Raising a lower bound with batches of operators: 7 electrons in 7 orbitals of the pentadienyl radical with its C4–C5 bond stretched to 1.90 Å

The pentadienyl radical (C₅H₇, SMILES C=C[CH]C=C, with its heavy atoms numbered from the left), with its C4–C5 bond stretched from 1.35 to 1.90 Å. Bond lengths in Å: C5–H11 1.08; C5–H12 1.07. We keep 7 electrons in 7 atom-centred combinations of ROHF/6-31G* orbitals of the doublet, and freeze the other 30. They are 1 = sp(C5→H12), 2 = s(H12), 3 = sp(C5→H11), 4 = s(H11), 5 = sp(C4→C5), 6 = sp(C5→C4), 7 = p(C5).

Let a_p and b_p remove an up and a down electron from orbital p, and E_pq = a_p†a_q + b_p†b_q. Then H = Σ h_pq E_pq + ½ Σ (pq|rs) (E_pq E_rs − δ_qr E_ps) is defined by these rounded integrals, with h_pq = h_qp and (pq|rs) = (qp|rs) = (rs|pq). Any others are set to zero. That can drop small repulsion integrals, apart from their mean field, which we add to h. With that and the rounding, this H is only a model of the active space. Energies are in millihartree.
h11 = −3343, h22 = −2432, h33 = −3342, h44 = −2432, h55 = −2253, h66 = −3215, h77 = −3020, h12 = −411, h13 = −77, h14 = −90, h15 = −40, h16 = −30, h23 = −91, h24 = −58, h25 = −35, h26 = −59, h34 = −409, h35 = −50, h36 = −31, h45 = −34, h46 = −60, h56 = −224
(11|11) = 818, (11|22) = 507, (11|33) = 625, (11|44) = 366, (11|55) = 304, (11|66) = 600, (11|77) = 570, (22|22) = 819, (22|33) = 367, (22|44) = 256, (22|55) = 220, (22|66) = 357, (22|77) = 363, (33|33) = 817, (33|44) = 506, (33|55) = 305, (33|66) = 600, (33|77) = 569, (44|44) = 818, (44|55) = 221, (44|66) = 357, (44|77) = 363, (55|55) = 739, (55|66) = 411, (55|77) = 305, (66|66) = 722, (66|77) = 534, (77|77) = 537
(12|12) = 14, (13|13) = 53, (14|14) = 8, (16|16) = 56, (17|17) = 66, (23|23) = 8, (26|26) = 9, (34|34) = 14, (36|36) = 56, (37|37) = 66, (46|46) = 9, (56|56) = 11, (67|67) = 49
(11|12) = 9, (11|13) = 16, (11|14) = 30, (11|15) = 12, (11|16) = 12, (11|34) = −21, (11|35) = 15, (11|36) = −52, (11|46) = 26, (11|56) = −17, (22|12) = 20, (22|13) = 15, (22|14) = 18, (22|15) = 9, (22|23) = −30, (22|24) = −8, (22|26) = −35, (22|34) = −8, (22|35) = 8, (22|36) = −37, (22|46) = 11, (33|12) = −21, (33|13) = 16, (33|15) = 14, (33|16) = −52, (33|23) = 30, (33|26) = 26, (33|34) = 9, (33|35) = 13, (33|36) = 12, (33|56) = −17, (44|12) = −8, (44|13) = 16, (44|14) = −30, (44|16) = −37, (44|23) = 18, (44|24) = −8, (44|26) = 11, (44|34) = 20, (44|35) = 9, (44|46) = −35, (55|13) = −28, (55|14) = 10, (55|15) = −14, (55|16) = 18, (55|23) = 10, (55|26) = 17, (55|35) = −13, (55|36) = 19, (55|46) = 16, (66|12) = −17, (66|13) = −39, (66|14) = 25, (66|16) = 25, (66|23) = 25, (66|26) = 27, (66|34) = −17, (66|36) = 26, (66|46) = 26, (77|13) = 10, (77|14) = 13, (77|23) = 13, (77|26) = 12, (77|46) = 12
(12|36) = −8, (13|16) = −29, (13|26) = −8, (13|36) = −29, (13|46) = −8, (14|16) = 13, (16|34) = −8, (16|36) = −12, (16|46) = 13, (17|37) = 34, (17|67) = 26, (23|36) = 13, (26|36) = 13, (37|67) = 25

E₀ is the lowest energy of this finite-basis H for 7 electrons with total spin 1/2. ⟨H⟩ is linear in the moments γ_pq = ⟨E_pq⟩ and Γ(pq|rs) = ⟨E_pq E_rs⟩ − δ_qr γ_ps, the spin-free one- and two-electron reduced density matrices (RDMs). As H is real, we can take the state to be real, with γ_pq = γ_qp and Γ(pq|rs) = Γ(rs|pq) = Γ(qp|sr). Minimizing ⟨H⟩ over all values of the moments that meet a chosen set of necessary conditions is a semidefinite program, and gives a lower bound (the variational 2-RDM method, or bootstrap).

Our operators are the excitations E_pq, the triplet excitations M_pq = √6 b_p†a_q, the singlet pairs S_pq = b_q a_p + b_p a_q, the triplet pairs T_pq = √6 a_q a_p, the hole pairs S† and T†, and c_p = √2 a_p and c†. The square roots only clear fractions. Averaging a state over all directions of its spin leaves γ and Γ unchanged, so we always do so, for trial states too. Then γ and Γ determine the averages of our operators' products.

The N-representability conditions that we impose are:
- Sum rules, two for the number of electrons and one for the total spin: Σ γ_pp = 7, Σ_r Γ(pq|rr) = 6γ_pq and Σ Γ(pq|qp) = −12.
- Box bounds: 0 ≤ γ_pp ≤ 2, 0 ≤ Γ(pp|qq) ≤ 4, and any other γ is within ±1 and Γ within ±2.
- ⟨A†A⟩ ≥ 0 for each single operator A above.
- The square O†O has ⟨O†O⟩ ≥ 0 for every real combination O of the operators in a chosen basis, so that their moment matrix ⟨A†B⟩ is positive semidefinite. It has a block for each type of operator, and the constant 1 counts as type E. Complete blocks give the P (S, T), Q (S†, T†) and G (E, M) conditions.

This H is small enough to diagonalize, so we do that first. To make a trial state, we take the main kets of the exact lowest state, and optimize and round their amplitudes. This trial state, which we don't normalize, gives an upper bound. In its kets, pq creates the singlet pair a_p†b_q† + a_q†b_p†, pp creates a_p†b_p†, and a lone p creates a_p†.
ψ = 50|11 34 56 7⟩ + 50|12 33 56 7⟩ + 49|12 34 56 7⟩ + 44|11 33 56 7⟩ + 38|12 44 56 7⟩ + 38|22 34 56 7⟩ + 37|11 34 55 7⟩ + 37|11 44 56 7⟩ + 37|12 33 55 7⟩ + 37|22 33 56 7⟩ + 35|11 33 55 7⟩ + 35|12 34 66 7⟩ + 33|11 34 66 7⟩ + 33|12 33 66 7⟩ + 33|12 34 55 7⟩ + 29|12 44 66 7⟩ + 29|22 34 66 7⟩ + 28|11 33 66 7⟩ + 27|11 44 66 7⟩ + 27|22 33 66 7⟩ + 25|11 44 55 7⟩ + 25|22 33 55 7⟩ + 24|22 44 56 7⟩ + 22|12 44 55 7⟩ + 22|22 34 55 7⟩ + 20|22 44 66 7⟩ + 14|22 44 55 7⟩ + 6|12 34 67 5⟩ + 5|11 33 67 5⟩ + 5|11 34 67 5⟩ + 5|12 33 67 5⟩ − 4|11 25 33 7⟩ − 4|11 25 34 7⟩ − 4|11 33 45 7⟩ + 4|11 37 56 4⟩ + 4|11 44 67 5⟩ − 4|12 33 45 7⟩ + 4|12 44 67 5⟩ + 4|14 27 56 3⟩ − 4|17 23 56 4⟩ + 4|17 33 56 2⟩ + 4|22 33 67 5⟩ + 4|22 34 67 5⟩ − 3|11 25 44 7⟩ + 3|11 37 55 4⟩ + 3|11 37 66 4⟩ + 3|14 27 55 3⟩ + 3|14 27 66 3⟩ − 3|17 23 66 4⟩ + 3|17 33 55 2⟩ + 3|17 33 66 2⟩ + 3|17 44 56 2⟩ − 3|22 33 45 7⟩ + 3|22 37 56 4⟩ + 3|22 44 67 5⟩ − 2|11 26 33 7⟩ − 2|11 26 34 7⟩ − 2|11 26 44 7⟩ − 2|11 33 46 7⟩ + 2|11 35 44 7⟩ − 2|11 45 66 7⟩ − 2|12 33 46 7⟩ + 2|12 35 44 7⟩ − 2|12 45 66 7⟩ + 2|15 22 33 7⟩ + 2|15 22 34 7⟩ − 2|17 23 55 4⟩ + 2|17 44 66 2⟩ − 2|22 33 46 7⟩ + 2|22 37 66 4⟩ − 2|25 33 66 7⟩ + |14 26 35 7⟩ + |15 23 46 7⟩ − |22 45 66 7⟩ − |25 34 66 7⟩
Its energy is U ≈ −13379.853, and its correlation energy, counted from the determinant of its most occupied natural orbitals, is 62. The orbitals hold 1.12, 0.89, 1.12, 0.89, 0.99, 1.00 and 1.00 electrons, each rounded separately. By the gap we mean U minus the lower bound, and by a gain or loss a rise or fall of the lower bound. We also solve with complete blocks beforehand, and use that bound and E₀ to judge our progress and decide when to stop.

We start with these operators in the basis:
Complete blocks: S, S†, T, T†
The bound is then −13529.5.

For a large molecule, one solve for each operator is too slow, so here we add batches of up to 7. A candidate is an operator or small group that would give its block a negative eigenvalue at the minimizer, and its square is that of the lowest eigenvector. In each round we shortlist up to 80 candidates, by cheap estimates that use ψ. Choices are made before rounding, and ties or very near ties are broken arbitrarily. Gains, losses and computed bounds follow from the rounded gaps, so a very small gain or loss shows as zero. Moments, matrix entries, weights and other diagnostics are each rounded from unrounded values, so they can disagree in the last digits, or show as zero when small. Numbers are computed in floating point unless they are called proved. Proved bounds are rounded outwards, and the windows between them come from the printed numbers, as do percentages. By the minimizer we mean the optimal moments, taken near their analytic centre if they aren't unique.

If a square averages to −v at the minimizer, forcing it up to zero should raise the bound by about kv²/2, where k is its stiffness. A new operator often gains more than that, since it allows other squares too. One extra solve gives the stiffness of every square: 1/k = gᵀ(∇²Φ)⁻¹g, where g is the gradient of that average with respect to the independent moments, and Φ = −μ Σ log det is the interior-point solver's barrier, summed over the blocks and scalar inequalities, at the central path's point with μ = gap/200.

Candidates can overlap, if they push the minimizer the same way. With C_ij = g_iᵀ(∇²Φ)⁻¹g_j, the overlap of two is C_ij/√(C_ii C_jj), and a batch's joint estimate is the maximum of w·v − wᵀCw/2 over weights w ≥ 0. We fill batches in several ways: by violation per operator, by estimate per operator, by whatever adds most to the joint estimate per operator, and by estimate within each of the two most promising blocks, if that gives a full batch that is new. To offset the factors √6, we divide the violations in blocks M, T and T† by 3 before comparing them. We then solve again for each batch and keep the best. The gains of single candidates and pairs are shown only for comparison, and the pairs are mostly those with the lowest and highest overlaps.

The dual solution is a certificate: it writes ⟨H⟩ as the bound plus nonnegative terms, such as weighted squares. A term's slack is its value in ψ, so the slacks add up to the gap and show where the bound, or ψ, falls short. In a tight certificate, an operator's square can therefore have a large weight only if the operator nearly annihilates ψ. A certificate's split into squares isn't unique, so squares that we quote in different places can come from different splits.

Round 1. The gap is 149.6.
Terms with most slack, taking at most one from each block: the square of T13 + 0.87 T24 − 0.58 T14 − 0.56 T23 + … with weight 14 has 16; the square of S34† + 0.98 S12† + 0.95 S44† + 0.92 S22† + … with weight 28 has 9.
The off-diagonal moments that lower the minimizer's energy most, relative to ψ, are Γ(37|73) = −0.78 (−0.63 in ψ; coefficient 66 in ⟨H⟩, counting every term with this moment), Γ(17|71) = −0.77 (−0.63 in ψ; coefficient 66 in ⟨H⟩) and Γ(67|76) = −0.73 (−0.61 in ψ; coefficient 49 in ⟨H⟩).
The candidates in any of the batches:
add | lowest eigenvector of the enlarged matrix | eigenvalue −v | eigenvector's square in ψ | k | kv²/2 | gain
E11, E44, E55, E66 | 0.6 E44 − 0.6 E11 + 0.4 E55 − 0.3 E66 | −0.59 | 0.44 | 150 | 26 | 31.3
E22, E33 | 0.8 E22 − 0.6 E33 | −0.10 | 0.40 | 210 | 1.1 | 1.0
E31, E32, E62 | 0.9 E32 − 0.4 E31 + 0.3 E62 | −0.060 | 0.11 | 270 | 0.5 | 0.8
Some pairs of them:
one | other | overlap | gain from both
E11, E44, E55, E66 | E22, E33 | 0.33 | 37.5
E11, E44, E55, E66 | E31, E32, E62 | 0.02 | 31.6
E22, E33 | E31, E32, E62 | 0.43 | 1.7
The batches:
filled by | candidates | sum of estimates | joint estimate | gain
most violated | E11, E44, E55, E66; E22, E33 | 27.1 | 27 | 37.5
highest estimates | E11, E44, E55, E66; E22, E33 | 27.1 | 27 | 37.5
best joint estimate | E11, E44, E55, E66; E31, E32, E62 | 26.5 | 28 | 31.6
We keep E11, E22, E33, E44, E55 and E66.

Round 2. The gap is 112.1.
Slack in each block or other part of the certificate, leaving out any that rounds to zero: E 48, S 22, S† 25, T 9, T† 8.
The candidates in any of the batches:
add | eigenvector | −v | in ψ | k | kv²/2 | gain
E12 | 0.5 E11 − 0.5 E12 − 0.4 E22 + 0.4 E33 + … | −0.24 | 0.26 | 1500 | 43 | 21.3
E21 | 0.5 E22 − 0.4 E21 − 0.4 E11 + 0.4 E44 + … | −0.17 | 0.26 | 1800 | 26 | 14.8
E34 | 0.5 E33 − 0.5 E34 − 0.4 E44 + 0.4 E11 + … | −0.24 | 0.26 | 1600 | 46 | 21.3
E43 | 0.5 E44 − 0.4 E43 − 0.4 E33 + 0.4 E22 + … | −0.17 | 0.26 | 1800 | 26 | 15.2
E56 | 0.6 E55 − 0.4 E56 − 0.4 E66 + 0.4 E44 + … | −0.20 | 0.26 | 1000 | 20 | 11.5
E65 | 0.5 E66 − 0.5 E65 − 0.4 E55 + 0.3 E33 + … | −0.23 | 0.26 | 1400 | 37 | 20.7
E77 | 0.7 E77 − 0.4 E44 − 0.4 E55 − 0.4 E22 + … | −0.025 | 0.32 | 280 | 0.1 | 0.4
Some pairs of them:
one | other | overlap | gain from both
E12 | E21 | 0.24 | 25.7
E34 | E43 | 0.23 | 25.7
E34 | E65 | −0.04 | 32.9
E65 | E77 | −0.23 | 22.0
The batches:
filled by | candidates | sum of estimates | joint estimate | gain
most violated | E12; E34; E65; E56; E43; E21; E77 | 198.1 | 185 | 57.1
highest estimates | E34; E12; E65; E43; E21; E56; E77 | 198.1 | 185 | 57.1
best joint estimate | E34; E65; E12; E56; E43; E21; E77 | 198.1 | 185 | 57.1
We keep E12, E21, E34, E43, E56, E65 and E77. The operator E21 − 1.1 E22 takes an electron from the antibonding combination of sp(C5→H12) and s(H12), φ1 − 1.1φ2 (where φ_p is orbital p), which holds only 0.02 electrons. So its square averages to only 0.065 in ψ, against 1.7 for E21 alone. The new certificate has E21 in the square of E22 + 0.67 E12 − 0.61 E11 − 0.53 E21 + 0.1 E44 + …, with weight 88, and its cross terms with E21 supply −9.4 of the coefficient −16 of Γ(12|44) in ⟨H⟩.

Round 3. The gap is 55.0.
Terms with most slack: the square of S17† + 0.99 S37† + 0.68 S67† + 0.43 S27† + … with weight 43 has 8; the square of S17 + 0.98 S37 + 0.87 S67 − 0.65 S27 + … with weight 21 has 4.1; the square of E33 + 0.97 E11 − 0.91 E22 − 0.85 E44 + … with weight 43 has 2.7.
Off the diagonal, the energy is lowered most by Γ(22|36) = 0.15 (0.03 in ψ; coefficient −74 in ⟨H⟩), Γ(16|44) = 0.14 (0.03 in ψ; coefficient −74 in ⟨H⟩) and Γ(13|61) = 0.10 (−0.02 in ψ; coefficient −58 in ⟨H⟩).
The candidates in any of the batches:
add | eigenvector | −v | in ψ | k | kv²/2 | gain
E13 | 0.5 E55 − 0.5 E22 + 0.3 E21 − 0.1 E13 + … | −0.0051 | 0.0088 | 5800 | 0.1 | 0.4
E16 | 0.5 E44 − 0.4 E33 + 0.4 E34 − 0.3 E16 + … | −0.040 | 0.043 | 750 | 0.6 | 1.6
E31, E42 | 0.6 E77 − 0.5 E42 − 0.5 E31 − 0.2 E55 + … | −0.049 | 0.0086 | 840 | 1.0 | 2.1
E36 | 0.5 E22 − 0.4 E11 + 0.4 E12 − 0.3 E36 + … | −0.027 | 0.031 | 1000 | 0.4 | 1.1
E41, E42, E61 | 0.5 E42 − 0.5 E77 − 0.4 E41 + 0.3 E55 + … | −0.079 | 0.050 | 340 | 1.1 | 1.8
E54 | 0.6 E22 − 0.4 E11 + 0.4 E12 + 0.3 E54 + … | −0.033 | 0.040 | 640 | 0.3 | 0.9
E61 | 0.5 E44 − 0.5 E33 + 0.4 E34 − 0.2 E61 + … | −0.026 | 0.036 | 910 | 0.3 | 0.7
E63 | 0.5 E22 − 0.5 E11 + 0.5 E12 − 0.3 E63 + … | −0.038 | 0.045 | 730 | 0.5 | 1.3
M33, M34, M65 | 0.8 M34 − 0.5 M33 + 0.1 M65 | −0.0089 | 0.034 | 730 | <0.1 | 0.1
M71, M72, M73, M74 | 0.6 M72 + 0.6 M74 − 0.4 M71 − 0.4 M73 | −0.048 | 0.048 | 350 | 0.4 | 0.5
Some pairs of them:
one | other | overlap | gain from both
E13 | E16 | −0.09 | 2.2
E13 | E63 | 0.05 | 1.7
E31, E42 | M71, M72, M73, M74 | 0.64 | 2.1
E54 | E63 | 0.67 | 1.7
The batches:
filled by | candidates | sum of estimates | joint estimate | gain
most violated | E16; E63; E54; E36; E41, E42, E61 | 2.9 | 1.9 | 5.7
highest estimates | E16; E63; E31, E42; E36; E54; E61 | 3.1 | 2.0 | 6.9
best joint estimate | E16; E63; E31, E42; E13; E36; E61 | 2.9 | 2.1 | 6.9
block M only | M71, M72, M73, M74; M33, M34, M65 | 0.4 | 0.4 | 0.6
We keep E13, E16, E31, E36, E42, E61 and E63.

Round 4. The gap is 48.1.
The candidates in any of the batches:
add | eigenvector | −v | in ψ | k | kv²/2 | gain
E14 | 0.5 E66 + 0.5 E14 − 0.5 E13 − 0.3 E44 + … | −0.017 | 0.015 | 590 | 0.1 | 0.7
E15 | 0.6 E33 − 0.4 E16 + 0.4 E15 − 0.3 E55 + … | −0.016 | 0.012 | 1800 | 0.2 | 0.7
E26 | 0.6 E16 + 0.5 E26 − 0.4 E44 − 0.3 E34 + … | −0.022 | 0.014 | 920 | 0.2 | 0.5
E32 | 0.6 E32 + 0.5 E66 + 0.4 E42 − 0.3 E77 + … | −0.027 | 0.022 | 360 | 0.1 | 0.6
E35 | 0.5 E22 − 0.4 E36 + 0.4 E11 + 0.4 E35 + … | −0.020 | 0.013 | 1200 | 0.2 | 0.8
E41 | 0.6 E41 − 0.5 E77 + 0.5 E31 + 0.3 E55 + … | −0.018 | 0.016 | 370 | 0.1 | 0.4
E41, E51, E52, E62 | 0.4 E52 − 0.4 E51 + 0.4 E31 − 0.4 E61 + … | −0.063 | 0.018 | 620 | 1.2 | 2.2
E46 | 0.6 E36 + 0.5 E46 − 0.4 E22 − 0.4 E12 + … | −0.030 | 0.015 | 790 | 0.4 | 0.6
E51 | 0.5 E61 + 0.5 E51 + 0.4 E33 − 0.3 E34 + … | −0.029 | 0.022 | 650 | 0.3 | 0.6
E53 | 0.5 E77 − 0.5 E63 − 0.5 E53 − 0.3 E11 + … | −0.034 | 0.020 | 550 | 0.3 | 0.7
Some pairs of them:
one | other | overlap | gain from both
E26 | E46 | 0.35 | 0.8
E32 | E35 | −0.05 | 1.1
E32 | E41 | −0.63 | 1.6
E46 | E53 | 0.22 | 1.2
The batches:
filled by | candidates | sum of estimates | joint estimate | gain
most violated | E53; E46; E51; E32; E26; E35; E41 | 1.6 | 1.6 | 4.7
highest estimates | E46; E53; E41, E51, E52, E62; E15 | 2.1 | 1.9 | 4.3
best joint estimate | E46; E15; E51; E35; E26; E53; E14 | 1.7 | 1.9 | 4.4
We keep E26, E32, E35, E41, E46, E51 and E53. The operator E41 + 1.1 E31 puts an electron into the bonding combination of s(H11) and sp(C5→H11), φ4 + 1.1φ3, which already holds 1.98 electrons. So its square averages to only 0.025 in ψ, against 0.62 for E41 alone. The new certificate has E41 in the square of E31 + 0.91 E41 − 0.86 E42 + 0.83 E22 + …, with weight 11, and its cross terms with E41 supply 17 of the coefficient 36 of Γ(14|22) in ⟨H⟩.

Round 5. The gap is 43.4.
The candidates in any of the batches:
add | eigenvector | −v | in ψ | k | kv²/2 | gain
E14 | 0.5 E13 − 0.5 E14 − 0.3 E42 − 0.3 E77 + … | −0.016 | 0.019 | 1100 | 0.1 | 0.8
E15 | 0.6 E33 − 0.5 E16 + 0.4 E15 + 0.3 E43 + … | −0.016 | 0.011 | 2100 | 0.3 | 0.6
E23 | 0.6 E13 + 0.5 E23 − 0.4 E77 + 0.3 E44 + … | −0.015 | 0.016 | 1100 | 0.1 | 0.6
E25 | 0.5 E44 + 0.5 E25 − 0.4 E77 − 0.3 E26 + … | −0.031 | 0.018 | 460 | 0.2 | 0.3
E45 | 0.6 E45 − 0.5 E42 + 0.4 E35 − 0.3 E32 + … | −0.040 | 0.028 | 680 | 0.5 | 0.7
E52 | 0.6 E52 + 0.4 E44 − 0.4 E77 − 0.4 E51 + … | −0.034 | 0.018 | 420 | 0.2 | 0.2
E62 | 0.7 E61 − 0.5 E62 − 0.3 E33 − 0.2 E31 + … | −0.020 | 0.016 | 1900 | 0.4 | 0.7
E64 | 0.6 E63 − 0.4 E64 − 0.4 E22 − 0.3 E12 + … | −0.015 | 0.013 | 2000 | 0.2 | 0.6
M11, M22, M25 | 0.7 M11 + 0.7 M22 + 0.04 M25 | −0.0012 | 0.014 | 1400 | <0.1 | 0.0
M12, M21, M56, M65 | 0.6 M12 + 0.5 M65 + 0.5 M56 + 0.4 M21 | −0.052 | 0.025 | 320 | 0.4 | 0.3
Some pairs of them:
one | other | overlap | gain from both
E15 | E52 | −0.11 | 1.1
E15 | M11, M22, M25 | 0.00 | 0.6
E25 | E45 | 0.61 | 0.8
E25 | E52 | 0.79 | 0.5
The batches:
filled by | candidates | sum of estimates | joint estimate | gain
most violated | E45; E52; E25; E62; E14; E15; E23 | 1.8 | 1.4 | 3.8
highest estimates | E45; E62; E15; E52; E25; E64; E14 | 1.9 | 1.5 | 4.0
best joint estimate | E45; E62; E15; E64; E14; E52; E23 | 1.8 | 1.6 | 4.0
block M only | M12, M21, M56, M65; M11, M22, M25 | 0.4 | 0.4 | 0.3
We keep E14, E15, E23, E45, E52, E62 and E64. The operator E23 + 1.1 E13 puts an electron into the bonding combination of s(H12) and sp(C5→H12), φ2 + 1.1φ1, which already holds 1.98 electrons. So its square averages to only 0.024 in ψ, against 0.62 for E23 alone. The new certificate has E23 in the square of E13 + 0.92 E44 − 0.65 E42 + 0.5 E23 + …, with weight 29, and its cross terms with E23 supply 27 of the coefficient 36 of Γ(23|44) in ⟨H⟩.

With 34 operators added, the bound is −13419.3 and the gap is 39.4. We stop here, because none of the batches that we try next would close even a twentieth of the gap.

To judge what completing one block would gain, we can add up kv²/2 over the negative eigenvectors that it would have at the last minimizer:
block | lowest eigenvalue | Σ kv²/2 | gain
E | −0.012 | 0.5 | 1.3
M | −0.19 | 5.2 | 11.8
Completing every block, which gives all of P, Q and G, would leave a gap of 25.21. Adding the T1 and T2 conditions as well, ⟨O†O + OO†⟩ ≥ 0 for every cubic O, would leave 8.04.

The sum-of-squares certificate for the conditions that we chose, rounded to rational numbers and verified in exact arithmetic, proves E₀ ≥ −13419.3. These are some of its main squares:
weight | operator | slack
189 | E55 + 0.42 E65 − 0.42 E56 − 0.25 E11 + … | 0.7
185 | E44 + 0.63 E34 − 0.46 E43 − 0.4 E33 + … | 1.6
173 | E22 + 0.61 E12 − 0.51 E21 − 0.46 E11 + … | 1.5
61 | S12† + 0.67 S22† + 0.61 S11† − 0.16 S36† + … | 1.3
55 | S34† + 0.69 S33† + 0.6 S44† + 0.16 S23† + … | 1.2
43 | S12 − 0.76 S22 − 0.56 S11 + 0.23 S26 + … | 0.8
The operator E55 − E56 takes an electron from the antibonding combination of sp(C4→C5) and sp(C5→C4), φ5 − φ6, which holds only 0.06 electrons. So its square averages to only 0.15 in ψ, against 1.3 for E55 alone.

With the trial state, we have proved −13419.3 ≤ E₀ ≤ −13379.8, a window of 39.5, or 64% of ψ's correlation energy. Our earlier diagonalization gave E₀ ≈ −13385.8, so the lower bound is off by 33.5 and the upper by 6.0.